Concavity in a coupling for two bosons and an impurity on a tetrahedron

The bonds ⟨ij⟩ are 1–2, 1–3, 1–4, 2–3, 2–4, 3–4. Two bosons hop with amplitude −t and an impurity with −t′. Two bosons on one site have energy U, and each boson on the impurity's site adds V. Bound the lowest eigenvalue E(V) over the whole range given, and at its midpoint the ground-state mean O of dH/dV, which is the number of bosons on the impurity's site.
  (a) t = 1; t′ = 3; U = 4; 1 ≤ V ≤ 5
  (b) t = 1; t′ = 4; U = 4; 1 ≤ V ≤ 3
  (c) t = 2; t′ = 3; U = 12; −5 ≤ V ≤ 1
  (d) t = 2; t′ = 1; U = −8; −5 ≤ V ≤ −3

Bounds are rounded outwards (lower ones down, upper ones up). Percentages come from the rounded numbers as printed.

(a) Let ψ depend on the particles' sites, in the order named. No off-diagonal element is positive, so by Perron–Frobenius some ground state is nonnegative and has every symmetry. Up to the site permutations (1 2 3 4) and (1 2), and exchanging the bosons, the amplitudes (with their weights) are ψ₁ on [1,1,1] (4), ψ₂ on [1,1,2] (12), ψ₃ on [1,2,1] (24), ψ₄ on [1,2,3] (24). The weight w counts the configurations that share an amplitude. H is symmetric for the squared norm Σ wψ², and ⟨H⟩ = Σ wψ(Hψ)/Σ wψ². On the amplitudes, H acts as
  (Hψ)₁ = (4 + 2V)ψ₁ − 9ψ₂ − 6ψ₃
  (Hψ)₂ = −3ψ₁ − 2ψ₂ − 2ψ₃ − 4ψ₄
  (Hψ)₃ = −ψ₁ − ψ₂ + (−5 + V)ψ₃ − 8ψ₄
  (Hψ)₄ = −2ψ₂ − 8ψ₃ − 5ψ₄

For any positive ψ, the lowest level is a weighted average of the entry-by-entry ratios Hψ/ψ, as the overlap of ψ with that nonnegative ground state shows. So the least ratio is a lower bound (Barta). Barta's bound at the two ends:
  at V = 1, ψ = (10, 11, 16, 17) gives Hψ = (−135, −152, −221, −235) and E ≥ −235/17 ≥ −13.83
  at V = 5, ψ = (23, 38, 43, 58) gives Hψ = (−278, −463, −525, −710) and E ≥ −355/29 ≥ −12.25
A minimum of linear functions is concave, so in between E lies above the chord through these bounds: E ≥ −14.225 + 0.395V.

The trial state (5, 7, 9, 11) gives
  E ≤ [−1940 − 7644 − 31320 − 37224 + (200 + 1944)V]/(100 + 588 + 1944 + 2904) = (−78128 + 2144V)/5536,
so −13.040 ≤ E(3) ≤ −12.95. The midpoint's ground state is a trial state at both ends, so E(midpoint ± s) ≤ E(midpoint) ± sO. Thus (−12.25 + 12.95)/2 ≤ O ≤ (−12.95 + 13.83)/2, or 0.350 ≤ O ≤ 0.440. Numerically (uncertified) E(3) ≈ −12.952 and O ≈ 0.396, so the range is 23% of |O|.

(b) Now
  (Hψ)₁ = (4 + 2V)ψ₁ − 12ψ₂ − 6ψ₃
  (Hψ)₂ = −4ψ₁ − 4ψ₂ − 2ψ₃ − 4ψ₄
  (Hψ)₃ = −ψ₁ − ψ₂ + (−6 + V)ψ₃ − 10ψ₄
  (Hψ)₄ = −2ψ₂ − 10ψ₃ − 6ψ₄

Barta's bound at the two ends:
  at V = 1, ψ = (26, 28, 41, 43) gives Hψ = (−426, −470, −689, −724) and E ≥ −724/43 ≥ −16.84
  at V = 3, ψ = (23, 29, 38, 44) gives Hψ = (−346, −460, −606, −702) and E ≥ −351/22 ≥ −15.96
The chord gives E ≥ −17.28 + 0.44V.

The trial state (6, 7, 10, 11) gives
  E ≤ [−2880 − 9744 − 43920 − 47520 + (288 + 2400)V]/(144 + 588 + 2400 + 2904) = (−104064 + 2688V)/6036,
so −16.400 ≤ E(2) ≤ −16.34. The ends then give (−15.96 + 16.34) ≤ O ≤ (−16.34 + 16.84), or 0.380 ≤ O ≤ 0.500. Numerically E(2) ≈ −16.350 and O ≈ 0.442, so the range is 27% of |O|.

(c) Now
  (Hψ)₁ = (12 + 2V)ψ₁ − 9ψ₂ − 12ψ₃
  (Hψ)₂ = −3ψ₁ + 6ψ₂ − 4ψ₃ − 8ψ₄
  (Hψ)₃ = −2ψ₁ − 2ψ₂ + (−7 + V)ψ₃ − 10ψ₄
  (Hψ)₄ = −4ψ₂ − 10ψ₃ − 7ψ₄

Barta's bound at the two ends:
  at V = −5, ψ = (28, 18, 41, 32) gives Hψ = (−598, −396, −904, −706) and E ≥ −353/16 ≥ −22.07
  at V = 1, ψ = (21, 23, 40, 42) gives Hψ = (−393, −421, −748, −786) and E ≥ −131/7 ≥ −18.72
The chord gives E ≥ −19.28 + 0.558V, with its left end kept and its slope rounded down.

The trial state (7, 6, 12, 11) gives
  E ≤ [−3192 − 8712 − 63360 − 58344 + (392 + 3456)V]/(196 + 432 + 3456 + 2904) = (−133608 + 3848V)/6988,
so −20.396 ≤ E(−2) ≤ −20.22. The ends then give (−18.72 + 20.22)/3 ≤ O ≤ (−20.22 + 22.07)/3, or 0.500 ≤ O ≤ 0.617. Numerically E(−2) ≈ −20.222 and O ≈ 0.556, so the range is 21% of |O|.

(d) Now
  (Hψ)₁ = (−8 + 2V)ψ₁ − 3ψ₂ − 12ψ₃
  (Hψ)₂ = −ψ₁ − 10ψ₂ − 4ψ₃ − 8ψ₄
  (Hψ)₃ = −2ψ₁ − 2ψ₂ + (−5 + V)ψ₃ − 6ψ₄
  (Hψ)₄ = −4ψ₂ − 6ψ₃ − 5ψ₄

Barta's bound at the two ends:
  at V = −5, ψ = (41, 12, 12, 7) gives Hψ = (−918, −265, −268, −155) and E ≥ −918/41 ≥ −22.40
  at V = −3, ψ = (57, 27, 22, 16) gives Hψ = (−1143, −543, −440, −320) and E ≥ −181/9 ≥ −20.12
The chord gives E ≥ −16.7 + 1.14V.

The trial state (15, 5, 5, 3) gives
  E ≤ [−11700 − 6540 − 9960 − 4680 + (1800 + 600)V]/(900 + 300 + 600 + 216) = (−32880 + 2400V)/2016,
so −21.260 ≤ E(−4) ≤ −21.07. The ends then give (−20.12 + 21.07) ≤ O ≤ (−21.07 + 22.4), or 0.950 ≤ O ≤ 1.330. Numerically E(−4) ≈ −21.087 and O ≈ 1.138, so the range is 33% of |O|.